A gap by homotopy, when a simple bound is too crude: the π electrons of 1,2,4-triazole with its N4–H8 bond stretched to 1.20 Å

1,2,4-triazole (C₂H₃N₃, SMILES c1nc[nH]n1, with its heavy atoms numbered from the left), with its N4–H8 bond stretched from 1.01 to 1.20 Å. Bond lengths in Å: C1–N2, C3–N4 1.35; N2–C3, C1–N5 1.31. We keep 6 electrons in 5 delocalized RHF/6-31G* orbitals, named by their main parts, and freeze the other 30. Filled in the mean field: 1 = p(C1) + p(N2) + p(C3) + p(N4) + p(N5), 2 = p(C1) + p(N2) − p(N4), 3 = p(C1) − p(C3) − p(N4) + p(N5). Empty: 4 = p(C1) + p(N2) − p(C3) + p(N4) − p(N5), 5 = p(C1) − p(N2) + p(C3) − p(N5).
H = Σ h_pq E_pq + ½ Σ (pq|rs) (E_pq E_rs − δ_qr E_ps), where E_pq = a†_p↑ a_q↑ + a†_p↓ a_q↓. It is defined by these rounded integrals, in millihartree, with h_pq = h_qp and (pq|rs) = (qp|rs) = (rs|pq). Any others are small, and are set to zero.
h11 = −2286, h22 = −2056, h33 = −1998, h44 = −1764, h55 = −1651, h12 = 64, h13 = 7, h14 = −28, h15 = 30, h23 = −9, h24 = 31, h25 = −3, h34 = 65, h35 = 29, h45 = −8
(11|11) = 396, (11|22) = 362, (11|33) = 363, (11|44) = 385, (11|55) = 337, (22|22) = 411, (22|33) = 320, (22|44) = 350, (22|55) = 384, (33|33) = 384, (33|44) = 375, (33|55) = 353, (44|44) = 410, (44|55) = 349, (55|55) = 443
(12|12) = 105, (13|13) = 91, (14|14) = 62, (15|15) = 39, (23|23) = 29, (24|24) = 66, (25|25) = 82, (34|34) = 93, (35|35) = 66, (45|45) = 87
(11|12) = −49, (11|13) = −13, (11|14) = 16, (11|15) = −10, (11|23) = 11, (11|24) = −32, (11|25) = 11, (11|34) = −33, (11|35) = −20, (11|45) = 1, (22|12) = 22, (22|13) = −27, (22|14) = 35, (22|15) = −26, (22|23) = −2, (22|24) = 4, (22|25) = −58, (22|34) = −2, (22|35) = 18, (22|45) = −30, (33|12) = −20, (33|13) = 35, (33|14) = −22, (33|15) = 1, (33|23) = −1, (33|24) = 3, (33|25) = 33, (33|34) = −28, (33|35) = −15, (33|45) = 34, (44|12) = −34, (44|13) = −15, (44|14) = −13, (44|15) = −2, (44|23) = −3, (44|24) = −31, (44|25) = 18, (44|34) = −15, (44|35) = −37, (44|45) = −9, (55|12) = 65, (55|13) = 27, (55|14) = 3, (55|15) = −6, (55|23) = −9, (55|24) = 53, (55|25) = −36, (55|34) = 19, (55|35) = 43, (55|45) = 8
(12|13) = 8, (12|14) = −19, (12|15) = 6, (12|23) = −25, (12|24) = 58, (12|25) = −50, (12|34) = 60, (12|35) = 38, (12|45) = −22, (13|14) = −19, (13|15) = −11, (13|23) = −3, (13|24) = 54, (13|25) = 30, (13|34) = −44, (13|35) = 19, (13|45) = 77, (14|23) = 32, (14|24) = −16, (14|25) = −10, (14|34) = −7, (14|35) = 38, (14|45) = 1, (15|23) = 15, (15|24) = −11, (15|25) = 30, (15|34) = 42, (15|35) = 14, (15|45) = −2, (23|24) = −14, (23|25) = 21, (23|34) = −3, (23|35) = 20, (23|45) = 15, (24|25) = −20, (24|35) = 30, (24|45) = 32, (25|34) = −14, (25|35) = −10, (25|45) = 50, (34|35) = 22, (34|45) = −51, (35|45) = 21

The aim is a proved window on the lowest singlet level, starting from an operator below H whose levels can be written down. The exact low levels and their states were computed first, by diagonalization. No proof relies on them, but they were used to pose the problem, and help to choose where to start, which bounds to try or keep and when to stop. A ket such as |22ud0⟩ is the normalized, spin-adapted configuration with those occupations n1, n2, …, where u and d are single electrons that raise and lower the running spin by ½ (Condon–Shortley phases, creators in orbital order). Numbers are shown rounded, so 0.00 need not be exactly zero, and bounds are rounded outwards. Any number whose inputs aren't all shown comes from unrounded values, and a list of the lowest or largest may stop within a tie.

Setting up
E₁ ≤ E₂ ≤ … are the levels of H on the 50 singlet configurations of 6 electrons.
Measure energies from ⟨22200|H|22200⟩ = 2h11 + 2h22 + 2h33 + (11|11) + (22|22) + (33|33) + 4(11|22) + 4(11|33) + 4(22|33) − 2(12|12) − 2(13|13) − 2(23|23) = −2·2286 − 2·2056 − 2·1998 + 396 + 411 + 384 + 4·362 + 4·363 + 4·320 − 2·105 − 2·91 − 2·29 = −7759. The mean field of |22200⟩, F_pq = h_pq + Σ_r n_r [(pq|rr) − ½(pr|rq)], has F11 = −636, F22 = −415, F33 = −368, F44 = 235 and F55 = 310, with the rest at most 2 in size.
The lowest diagonal energies:
  |22200⟩ at 0
  ⟨22ud0|H|22ud0⟩ = F44 − F33 − (33|44) + 2(34|34) = 235 + 368 − 375 + 2·93 = 414
  ⟨2u2d0|H|2u2d0⟩ = F44 − F22 − (22|44) + 2(24|24) = 235 + 415 − 350 + 2·66 = 432
  ⟨22u0d|H|22u0d⟩ = F55 − F33 − (33|55) + 2(35|35) = 310 + 368 − 353 + 2·66 = 457
  |2u20d⟩ at 505, |u22d0⟩ at 610

A trial state for E₁
Let ψ be the normalized lowest state in a trial space of selected configurations, with the mean μ (an upper bound), the residual r = (H − μ)ψ and the variance σ² = |r|². Select |22200⟩. Then μ = 0.0 and σ² = 47200. Adding a configuration f, with residual r and Δ = H_ff − μ, should lower μ by the second-order gain √(Δ²/4 + r²) − Δ/2 ≈ r²/Δ. Each addition cancels its share of σ², but brings new residuals.
Candidates to add:
  |22020⟩: r = 93, Δ = 686, gain 12, share 18%
  |22002⟩: r = 66, Δ = 903, gain 4.8, share 9%
  |2uudd⟩: r = −76.2, Δ = 879.5, gain 6.6, share 12%
  |20220⟩: r = 66, Δ = 853, gain 5.1, share 9%
  |20202⟩: r = 82, Δ = 932, gain 7.2, share 14%
  |u2dud⟩: r = −80, Δ = 1119, gain 5.7, share 14%
  |02220⟩: r = 62, Δ = 1132, gain 3.4, share 8%
Add all but |20220⟩ and |02220⟩, the best five of these for μ. Then μ = −36.3 and σ² = 18200. Choosing by gain gives μ = −35.7, σ² = 18700. If the first level is E and the second is at least β > μ, then ⟨(H − E)(H − β)⟩ ≥ 0 gives Temple's bound E ≥ μ − σ²/(β − μ), whose last term is the loss.

Dropping every square
For any occupations ν, put ρ_pp = n_p − ν_p and, for p < q, ρ_pq = E_pq + E_qp. With a and b running over these pairs, H = c + Σ u_a ρ_a + W, where W = ½ Σ (a|b) ρ_a ρ_b and u_pq = h_pq + Σ_r [ν_r (pq|rr) − ½(pr|rq)]. Any part of W with a positive definite matrix is a sum of squares and can be dropped, as in Onsager's argument.
Take ν from |22200⟩, so that u_pq = F_pq + ½ Σ_r (ν_r − 1)(pr|rq):
  u11 = −636 + ½(396 + 105 + 91 − 62 − 39) = −390.5
  u22 = −415 + ½(105 + 411 + 29 − 66 − 82) = −216.5
  u33 = −368 + ½(91 + 29 + 384 − 93 − 66) = −195.5
  u44 = 235 + ½(62 + 66 + 93 − 410 − 87) = 97
  u55 = 310 + ½(39 + 82 + 66 − 87 − 443) = 138.5
  u12 = 0 + ½(−49 + 22 − 3 + 16 − 30) = −22
  u14 = 0 + ½(16 + 58 − 44 + 13 + 2) = 22.5
  u34 = 0 + ½(−19 − 14 − 28 + 15 − 21) = −33.5
  u13 = −5, u15 = −17, u23 = 9.5, u24 = −19.5, u25 = −13, u35 = 1.5, u45 = 1.5
There W has the mean ½ Σ (pq|pq)⟨ρ_pq²⟩ = 62 + 39 + 66 + 82 + 93 + 66 = 408, so c = −408. The rounded matrix (a|b) is positive definite, by an exact check, once 1.5 is added to each (pq|pq) with p < q. As ρ_pq² ≤ 4, this shows that W ≥ −½·1.5·4·10 = −30. That leaves the one-electron operator 1167 + Σ u_pq E_pq. Rotating the orbitals to diagonalize u turns its diagonal into −394.7, −218.7, −196.4, 103.2 and 139.5. The lowest fillings in this sector:
  22200, one singlet: 1167 − 2·394.72 − 2·218.68 − 2·196.373 = −452.55
  22110, one singlet: −452.5 + 196.4 + 103.2 = −152.9
  21210, one singlet: −452.5 + 218.7 + 103.2 = −130.6
  22101, one singlet: −452.5 + 196.4 + 139.5 = −116.6
  21201, one singlet: −452.5 + 218.7 + 139.5 = −94.3
  12210, one singlet: −452.5 + 394.7 + 103.2 = 45.4
  12201, one singlet: −452.5 + 394.7 + 139.5 = 81.7
So E₁ ≥ −453, E₂ ≥ −153, E₅ ≥ −95 and E₆ ≥ 45. With β = −153, which isn't above μ, there's no bound yet.

Putting the squares back gradually
Call that one-electron operator B. As V = H − B ≥ 0, every level of H(s) = B + sV rises with s. So start from a level of B that is high enough, and raise s, so that the level below rises towards it. A lower bound on that level there holds for all larger s, which leaves one level fewer to follow (Goerisch's and Plum's homotopy).
The eigenvalues θ₁ ≤ θ₂ ≤ … of H in a trial space of selected configurations (Ritz values) bound the levels from above. Their unit vectors φ_k, with the largest coefficient positive, have residuals r_k = (H − θ_k)φ_k outside that space. Lehmann's bound is Temple's for m states at once. If level m + 1 is at least β > θ_m, then levels 1 to m are at least the eigenvalues, in order, of the matrix L_kl = θ_k δ_kl − r_k·r_l/√((β − θ_k)(β − θ_l)). For every s, select the 44 configurations with at most three electrons moved from |22200⟩. Each bound is L's top eigenvalue. At each stage, scan all the remaining s up to 1, in steps of 0.02, and take the one with the highest bound plus 15s, which favours long steps. The rows show that s, up to two others near it and the one nearest the estimate. The homotopy was run from each of B's levels 3 to 8, in each of two trial spaces. The run below was picked, among those of at most four stages that raise s at least twice, for a wide gap at a low cost. A run with more stages reached β = 49 (computed).
At s = 0, θ₅ = −94 belongs to 0.90|2u20d⟩ − 0.36|22u0d⟩ + …, in which ⟨V⟩ = 647. So it should reach β = 45 near s = 139/647 = 0.215. From the scan:
  s = 0.16: θ₅ = 5.2, L55 = 5.2 − 4.34/39.8 = 5.1, level 5 ≥ 5
  s = 0.22: θ₅ = 40.5, L55 = 40.54 − 9.44/4.46 = 38.4, level 5 ≥ 38
  s = 0.26: θ₅ = 63.6, too far
Take s = 0.22, so E₅ ≥ 38.
At s = 0.22, θ₄ = 11 belongs to 0.86|22u0d⟩ + 0.40|2u2d0⟩ + …, in which ⟨V⟩ = 557. So it should reach β = 38 near s = 0.22 + 27/557 = 0.27. From the scan:
  s = 0.22: θ₄ = 11.0, L44 = 11.0 − 23.5/27.0 = 10.1, level 4 ≥ 10
  s = 0.26: θ₄ = 33.1, L44 = 33.07 − 40.2/4.93 = 24.9, level 4 ≥ 24
Take s = 0.26, so E₄ ≥ 24.
At s = 0.26, θ₃ = 5 belongs to 0.82|2u2d0⟩ − 0.42|22u0d⟩ + …, in which ⟨V⟩ = 471. So it should reach β = 24 near s = 0.26 + 19/471 = 0.30. From the scan:
  s = 0.26: θ₃ = 4.7, L33 = 4.67 − 8.58/19.3 = 4.2, level 3 ≥ 4
  s = 0.28: θ₃ = 14.0, L33 = 14.03 − 11.9/9.97 = 12.8, level 3 ≥ 12
  s = 0.3: θ₃ = 23.3, L33 = 23.279 − 16.1/0.721 = 0.9, the other entries lift the top eigenvalue to 4.9, level 3 ≥ 4
  s = 0.32: θ₃ = 32.4, too far
Take s = 0.28, so E₃ ≥ 12.
At s = 0.28, θ₂ = −5 belongs to 0.88|22ud0⟩ + 0.34|2u2d0⟩ + …, in which ⟨V⟩ = 494. So it should reach β = 12 near s = 0.28 + 17/494 = 0.31. From the scan:
  s = 0.28: θ₂ = −5.1, L22 = −5.1 − 36.9/17.1 = −7.3, level 2 ≥ −8
  s = 0.3: θ₂ = 4.7, L22 = 4.7 − 43.1/7.30 = −1.2, level 2 ≥ −2
  s = 0.32: θ₂ = 14.4, too far
Take s = 0.3, so E₂ ≥ −2.

Closing the window on E₁
With β = −2, E₁ ≥ −36.3 − 18200/34.3 = −567. From here, aim for a window of at most 10 on E₁.

Improving the trial state for E₁
The largest |r| are 59 on |02220⟩, 57 on |ud202⟩ and 50 on |20220⟩. Totals above each cut:
  above 20: 11 configurations, gain 15, share 92%
  above 10: 16 configurations, gain 16, share 97%
  above 5: 26 configurations, gain 17, share 99.1%
  above 3: 33 configurations, gain 17, share 99.8%
This step's goal is to bring the window on E₁ below 9.2. Of the cuts on |r| that were tried (50, 30, 20, 10 and 5), take the highest that meets the goal. Add all above 10, and then any whose new residuals are above it, which takes the trial space from six to 26 configurations. Then μ = −53.8 and σ² = 373. So E₁ ≥ −53.77 − 373/51.8 = −61.0.

Result
So E₁ lies in [−61, −53.7], a window of 7.3. Diagonalization gives E₁ = −54.19 and E₂ = 260 (computed).

A second case: the π electrons of 1,2,4-triazole with its N4–H8 bond stretched to 1.40 Å

1,2,4-triazole (C₂H₃N₃, SMILES c1nc[nH]n1, with its heavy atoms numbered from the left), with its N4–H8 bond stretched from 1.01 to 1.40 Å. Bond lengths in Å: C1–N2, C3–N4 1.35; N2–C3, C1–N5 1.31. We keep 6 electrons in 5 localized RHF/6-31G* orbitals, and freeze the other 30. Filled in the mean field: 1 = π(C3–N4), 2 = π(N2–C3), 3 = π(C1–N5). Empty: 4 = π*(N2–C3–N4), 5 = π*(N2–C1–N5).
Now H has these integrals:
h11 = −2212, h22 = −2062, h33 = −2061, h44 = −1721, h55 = −1693, h12 = −65, h13 = −112, h14 = −60, h15 = 28, h23 = −53, h24 = −9, h25 = −3, h34 = 12, h35 = −55, h45 = 55
(11|11) = 554, (11|22) = 283, (11|33) = 310, (11|44) = 391, (11|55) = 300, (22|22) = 493, (22|33) = 283, (22|44) = 419, (22|55) = 339, (33|33) = 484, (33|44) = 284, (33|55) = 452, (44|44) = 467, (44|55) = 302, (55|55) = 479
(12|12) = 16, (13|13) = 18, (14|14) = 80, (15|15) = 29, (23|23) = 21, (24|24) = 98, (25|25) = 51, (34|34) = 31, (35|35) = 120, (45|45) = 40
(11|12) = 12, (11|13) = 21, (11|14) = 99, (11|15) = −64, (11|23) = −18, (11|24) = −46, (11|25) = −1, (11|34) = 16, (11|35) = 34, (11|45) = −48, (22|12) = −1, (22|13) = −21, (22|14) = −52, (22|15) = −3, (22|23) = −1, (22|24) = 64, (22|25) = 66, (22|34) = 25, (22|35) = −42, (22|45) = 63, (33|12) = −14, (33|13) = 29, (33|14) = 9, (33|15) = 40, (33|23) = 18, (33|24) = 5, (33|25) = −48, (33|34) = −57, (33|35) = 55, (33|45) = −34, (44|12) = 25, (44|13) = −13, (44|14) = −25, (44|15) = −30, (44|23) = −28, (44|24) = −20, (44|25) = 48, (44|34) = 43, (44|35) = 1, (44|45) = 18, (55|12) = −25, (55|13) = 12, (55|14) = 6, (55|15) = 40, (55|23) = 33, (55|24) = 40, (55|25) = −37, (55|34) = −47, (55|35) = −1, (55|45) = −3
(12|13) = −5, (12|14) = −14, (12|15) = −6, (12|23) = −13, (12|24) = −32, (12|25) = 2, (12|34) = 15, (12|35) = 5, (12|45) = −5, (13|14) = 19, (13|15) = 1, (13|23) = −4, (13|24) = 5, (13|25) = −3, (13|34) = −15, (13|35) = 37, (13|45) = −16, (14|15) = −25, (14|23) = 7, (14|24) = 3, (14|25) = −14, (14|34) = −14, (14|35) = 11, (14|45) = −29, (15|23) = 11, (15|24) = 7, (15|25) = −17, (15|34) = −16, (15|35) = −2, (15|45) = 4, (23|24) = 19, (23|25) = −16, (23|34) = −11, (23|35) = −30, (23|45) = 7, (24|25) = 32, (24|34) = −22, (24|35) = −12, (24|45) = 37, (25|34) = 16, (25|35) = 7, (25|45) = 26, (34|35) = −23, (34|45) = 11, (35|45) = −41

The aim is a proved window on the lowest singlet level, starting from an operator below H whose levels can be written down. Again the exact levels and states were used to pose the problem, and help to choose where to start, which bounds to try or keep and when to stop.

Setting up
E₁ ≤ E₂ ≤ … are the levels of H on the 50 singlet configurations of 6 electrons.
Measure energies from ⟨22200|H|22200⟩ = 2h11 + 2h22 + 2h33 + (11|11) + (22|22) + (33|33) + 4(11|22) + 4(11|33) + 4(22|33) − 2(12|12) − 2(13|13) − 2(23|23) = −2·2212 − 2·2062 − 2·2061 + 554 + 493 + 484 + 4·283 + 4·310 + 4·283 − 2·16 − 2·18 − 2·21 = −7745. The mean field of |22200⟩ has F11 = −506, F22 = −474, F33 = −430, F44 = 258, F55 = 289, F12 = −78, F13 = −91, F23 = −67 and F45 = 33, with the rest at most 2 in size.
The lowest diagonal energies:
  |22200⟩ at 0
  ⟨22ud0|H|22ud0⟩ = F44 − F33 − (33|44) + 2(34|34) = 258 + 430 − 284 + 2·31 = 466 (π(C1–N5) → π*(N2–C3–N4))
  ⟨22u0d|H|22u0d⟩ = F55 − F33 − (33|55) + 2(35|35) = 289 + 430 − 452 + 2·120 = 507 (π(C1–N5) → π*(N2–C1–N5))
  ⟨2u2d0|H|2u2d0⟩ = F44 − F22 − (22|44) + 2(24|24) = 258 + 474 − 419 + 2·98 = 509 (π(N2–C3) → π*(N2–C3–N4))
  |2u20d⟩ at 526, |u22d0⟩ at 533

A trial state for E₁
Select |22200⟩. Then μ = 0.0 and σ² = 47200.
Candidates to add:
  |22002⟩ (π(C1–N5)² → π*(N2–C1–N5)²): r = 120, Δ = 833, gain 17, share 31%
  |2uudd⟩: r = 48, Δ = 931, gain 2.5, share 5%
  |20220⟩ (π(N2–C3)² → π*(N2–C3–N4)²): r = 98, Δ = 944, gain 10, share 20%
  |202ud⟩: r = 45, Δ = 963, gain 2.1, share 4%
  |20202⟩: r = 51, Δ = 1244, gain 2.1, share 6%
  |u2udd⟩: r = −47, Δ = 1000, gain 2.2, share 5%
  |uu2dd⟩: r = 36, Δ = 994, gain 1.3, share 3%
  |02220⟩ (π(C3–N4)² → π*(N2–C3–N4)²): r = 80, Δ = 1145, gain 5.6, share 14%
Add all but |20202⟩ and |uu2dd⟩, the best six of these for μ. Then μ = −38.2 and σ² = 16100. Choosing by share gives μ = −36.9, σ² = 16500.

Dropping every square
Take ν from |22200⟩, so that u_pq = F_pq + ½ Σ_r (ν_r − 1)(pr|rq):
  u11 = −506 + ½(554 + 16 + 18 − 80 − 29) = −266.5
  u22 = −474 + ½(16 + 493 + 21 − 98 − 51) = −283.5
  u33 = −430 + ½(18 + 21 + 484 − 31 − 120) = −244
  u44 = 258 + ½(80 + 98 + 31 − 467 − 40) = 109
  u55 = 289 + ½(29 + 51 + 120 − 40 − 479) = 129.5
  u13 = −91 + ½(21 − 13 + 29 + 14 + 2) = −64.5
  u14 = 0 + ½(99 − 32 − 15 + 25 − 4) = 36.5
  u12 = −67.5, u15 = −19, u23 = −53.5, u24 = 14.5, u25 = 16, u34 = −11.5, u35 = 14, u45 = 17.5
There W has the mean ½ Σ (pq|pq)⟨ρ_pq²⟩ = 80 + 29 + 98 + 51 + 31 + 120 = 409, so c = −409. The rounded matrix (a|b) is positive definite, by an exact check, once 1.5 is added to each (pq|pq) with p < q. As ρ_pq² ≤ 4, this shows that W ≥ −½·1.5·4·10 = −30. That leaves the one-electron operator 1149 + Σ u_pq E_pq. Rotating the orbitals to diagonalize u turns its diagonal into −214.8, −391.5, −195.0, 105.2 and 140.6. The lowest fillings in this sector:
  22200, one singlet: 1149 − 2·214.8 − 2·391.54 − 2·195.0 = −453.7
  22110, one singlet: −453.7 + 195.0 + 105.2 = −153.5
  12210, one singlet: −453.7 + 214.8 + 105.2 = −133.7
  22101, one singlet: −453.7 + 195.0 + 140.6 = −118.1
  12201, one singlet: −453.7 + 214.8 + 140.6 = −98.3
  21210, one singlet: −453.72 + 391.54 + 105.23 = 43.05
  21201, one singlet: −453.72 + 391.54 + 140.63 = 78.45
So E₁ ≥ −454, E₂ ≥ −154, E₅ ≥ −99 and E₆ ≥ 43. With β = −154, which isn't above μ, there's no bound yet.

Putting the squares back gradually
For every s, select the 44 configurations with at most three electrons moved from |22200⟩. The homotopy was run from each of B's levels 3 to 8, in each of two trial spaces. The run below was picked, among those of at most four stages that raise s at least twice, for a wide gap at a low cost. A run with more stages reached β = 45 (computed).
At s = 0, θ₅ = −98 belongs to 0.66|2u20d⟩ − 0.39|u220d⟩ + …, in which ⟨V⟩ = 646. So it should reach β = 43 near s = 141/646 = 0.22. From the scan:
  s = 0.16: θ₅ = 1.3, L55 = 1.3 − 4.27/41.7 = 1.2, level 5 ≥ 1
  s = 0.22: θ₅ = 36.7, L55 = 36.72 − 9.53/6.28 = 35.2, level 5 ≥ 35
  s = 0.26: θ₅ = 59.8, too far
Take s = 0.22, so E₅ ≥ 35.
At s = 0.22, θ₄ = 9 belongs to 0.59|u220d⟩ − 0.56|22u0d⟩ + …, in which ⟨V⟩ = 556. So it should reach β = 35 near s = 0.22 + 26/556 = 0.27. From the scan:
  s = 0.22: θ₄ = 9.4, L44 = 9.4 − 25.4/25.6 = 8.4, level 4 ≥ 8
  s = 0.26: θ₄ = 31.4, L44 = 31.44 − 43.2/3.56 = 19.3, level 4 ≥ 19
Take s = 0.26, so E₄ ≥ 19.
At s = 0.26, θ₃ = 3 belongs to 0.60|2u2d0⟩ + 0.47|22u0d⟩ + …, in which ⟨V⟩ = 474. So it should reach β = 19 near s = 0.26 + 16/474 = 0.29. From the scan:
  s = 0.26: θ₃ = 2.6, L33 = 2.6 − 8.98/16.4 = 2.1, level 3 ≥ 2
  s = 0.28: θ₃ = 12.0, L33 = 12.01 − 12.4/6.99 = 10.2, level 3 ≥ 10
  s = 0.3: θ₃ = 21.3, too far
  s = 0.32: θ₃ = 30.5, too far
Take s = 0.28, so E₃ ≥ 10.
At s = 0.28, θ₂ = −6 belongs to 0.71|22ud0⟩ − 0.46|u22d0⟩ + …, in which ⟨V⟩ = 491. So it should reach β = 10 near s = 0.28 + 16/491 = 0.31. From the scan:
  s = 0.28: θ₂ = −6.2, L22 = −6.2 − 35.8/16.2 = −8.4, level 2 ≥ −9
  s = 0.3: θ₂ = 3.6, L22 = 3.57 − 41.9/6.43 = −2.95, level 2 ≥ −3
  s = 0.32: θ₂ = 13.2, too far
  s = 0.34: θ₂ = 22.8, too far
Take s = 0.3, so E₂ ≥ −3.

Closing the window on E₁
With β = −3, E₁ ≥ −38.2 − 16130/35.2 = −497. From here, aim for a window of at most 5 on E₁.

Improving the trial state for E₁
The largest |r| are 48 on |220ud⟩, 47 on |022ud⟩ and 47 on |2ud20⟩. Totals above each cut:
  above 20: 10 configurations, gain 12, share 83%
  above 10: 19 configurations, gain 14, share 95%
  above 5: 31 configurations, gain 15, share 99.5%
  above 1: 40 configurations, gain 15, share 99.997%
This step's goal is to bring the window on E₁ below 4.6. Of the cuts on |r| that were tried (30, 20, 10 and 5), take the highest that meets the goal. Add all above 5, and then any whose new residuals are above it, which takes the trial space from seven to 42 configurations. Then μ = −54.12 and σ² = 46.4. So E₁ ≥ −54.124 − 46.4/51.1 = −55.04.

Result
So E₁ lies in [−55.04, −54.12], a window of 0.92. Diagonalization gives E₁ = −54.155 and E₂ = 260 (computed).